A moment hierarchy for Ni₁₄ as a ring of 7 with a dangling site on each vertex

All 14 sites are Ni²⁺ (s = 1). H = Σ J Sᵢ·Sⱼ over 14 bonds (model values, cm⁻¹):
J = 4 on 1–2, 1–7, 1–8, 2–3, 2–9, 3–4, 3–10, 4–5, 4–11, 5–6, 5–12, 6–7, 6–13, 7–14
It has 4,782,969 states and 14 site symmetries. Enclose its ground-state energy E₀.

Bounds are rounded outwards (lower ones down, upper ones up). Gaps and percentages come from the printed bounds.

Luttinger–Tisza. As a matrix, J + diag(μ) ⪰ 0 for μ = 11.21 on {1…7} and 4 on {8…14}. Then H + ½Σ μSᵢ² is a sum of squares, and E₀ ≥ −½Σ μ s(s+1) = −½(7×11.21×2 + 7×4×2) ≥ −106.470. With s² instead, unentangled states have ⟨H⟩ ≥ −53.235.

Or split H into solvable pieces and their symmetry images, and add up the minima. S(A) sums the spins on the sites A:
  2 S₁·S(2,8) ≥ −2×1×(2 + 1) = −6 [14 images]
Pairs in several pieces get their full J: 2×2 = 4 on 1–2, 1–8 (and pairs equivalent by symmetry). So E₀ ≥ −14×6 = −84. Luttinger–Tisza's optimum would make 2 S₁·S(2,8) ≈ −7.6, below its minimum.

From above, couple spins of sizes a and b to c (a ⊗ b → c), step by step. In a coupled state Sᵢ acts as gᵢS(A) (projection theorem), with g = 1 at first. Joining A to B adds the energy K times the product S(A)·S(B), where K = Σ J gᵢgⱼ over the bonds between them:
  Align S(1,14) to 2: g = 1/2.
  Align S(3,9) to 2: g = 1/2.
  Align S(4,12) to 2: g = 1/2.
  Align S(5,13) to 2: g = 1/2.
  Align S(7,8) to 2: g = 1/2.
  S₂ with S(3,9), 1 ⊗ 2 → 1: product (2 − 2 − 6)/2 = −3, K = 2×4×(1/2) = 4, energy −12; g scales by (2 − 3)/2 = −1/2 and 3/2.
  S(5,13) with S₆, 2 ⊗ 1 → 1: product (2 − 6 − 2)/2 = −3, K = 2×4×(1/2) = 4, energy −12; g scales by (6 − 3)/2 = 3/2 and −1/2.
  S(2,3,9) with S₁₁, 1 ⊗ 1 → 2: product (6 − 2 − 2)/2 = 1, K = 0, energy 0; g scales by 1/2 and 1/2.
  S(4,12) with S(5,6,13), 2 ⊗ 1 → 1: product (2 − 6 − 2)/2 = −3, K = 2×4×(1/2)×(3/4) = 3, energy −9; g scales by (6 − 3)/2 = 3/2 and −1/2.
  S(4,5,6,12,13) with S₁₀, 1 ⊗ 1 → 2: product (6 − 2 − 2)/2 = 1, K = 0, energy 0; g scales by 1/2 and 1/2.
  S(2,3,9,11) with S(4,5,6,10,12,13), 2 ⊗ 2 → 0: product (0 − 6 − 6)/2 = −6, K = 4×(3/8)×(3/8) + 2×4×(3/8)×(1/2) = 2.0625, energy −12.375.
  S(1,14) with S(7,8), 2 ⊗ 2 → 0: product (0 − 6 − 6)/2 = −6, K = 3×4×(1/2)×(1/2) = 3, energy −18.
So E₀ ≤ −2×12 − 9 − 12.375 − 18 = −63.375, with S = 0.

Matrix-product states of spin 0 keeping 10, 30 and 100 multiplets (1 s) certify E₀ ≤ −72.391, −72.538 and −72.540. From below, minimize ⟨H⟩ over moments that obey ⟨O†O⟩ ≥ 0 for O in a growing span of operators, and two commutator conditions that any ground state meets. Quadratics are Sᵢ·Sⱼ, Sᵢ×Sⱼ and the symmetric traceless tensors SᵢᵃSⱼᵇ (also with i = j). Gaps are relative to the best trial energy, −72.540:
  the identity and the 14 spins, which is Luttinger–Tisza with the best μ (10 moments, <0.1 s): E₀ ≥ −106.455, gap 47%
  + quadratics on the 14 bonds (58 moments, <0.1 s): E₀ ≥ −74.597, gap 2.8%
  + quadratics on 35 pairs within distance 2 (156 moments, 0.1 s): E₀ ≥ −73.779, gap 1.7%
  + quadratics on all 91 pairs (344 moments, 0.6 s): E₀ ≥ −73.502, gap 1.3%
  + ⟨[H, Sᵢ·Sⱼ×Sₖ]⟩ = 0 (344 moments, 0.5 s): E₀ ≥ −73.466, gap 1.3%
  + ⟨[O†, [H, O]]⟩ ≥ 0 (344 moments, 1 s): E₀ ≥ −73.337, gap 1.1%
  + Sᵢ(Sⱼ·Sₖ) and Sᵢ·Sⱼ×Sₖ on connected sites (625 moments, 2 s): E₀ ≥ −72.777, gap 0.33%
So −5.1984 ≤ E₀/14 ≤ −5.1814. Entanglement gains at least −53.235 + 72.54 = 19.305 cm⁻¹, and the enclosure's width, 0.237, is 1.2% of that.

The quadratics gain 32.953 in reaching −73.502. That bound falls to −75.406 (6% of the gain lost) without Sᵢ·Sⱼ, falls to −86.508 (39% of the gain lost) without Sᵢ×Sⱼ and falls to −73.507 (under 1% of the gain lost) without the tensors.

Uncertified mean ⟨Sᵢ·Sⱼ⟩ in the last relaxation (trial state in brackets), for 84 of the 91 pairs:
  distance 1: −0.980 (−0.967) on 7 pairs like 1–2, −1.620 (−1.624) on 7 pairs like 1–8
  distance 2: 0.448 (0.433) on 7 pairs like 1–3, 0.801 (0.792) on 14 pairs like 1–9
  distance 3: −0.144 (−0.137) on 7 pairs like 1–4, −0.467 (−0.453) on 14 pairs like 1–10, −0.969 (−0.961) on 7 pairs like 8–9
  distance 4: 0.151 (0.143) on 14 pairs like 1–11
  distance 5: −0.176 (−0.163) on 7 pairs like 8–11
The pieces' gap of 16% arises as the trial state's unrounded correlations give 2 S₁·S(2,8) ≈ −5.18 against −6.

With ⟨H⟩ at most the trial energy, quadratics and commutators certify that in any ground state ⟨Sᵢ·Sⱼ⟩, averaged over the 7 pairs like 1–2, is in [−1.056, −0.903], out of [−2, 1]. Likewise S(S+1) ≤ 3.4, so the total spin is at most 1.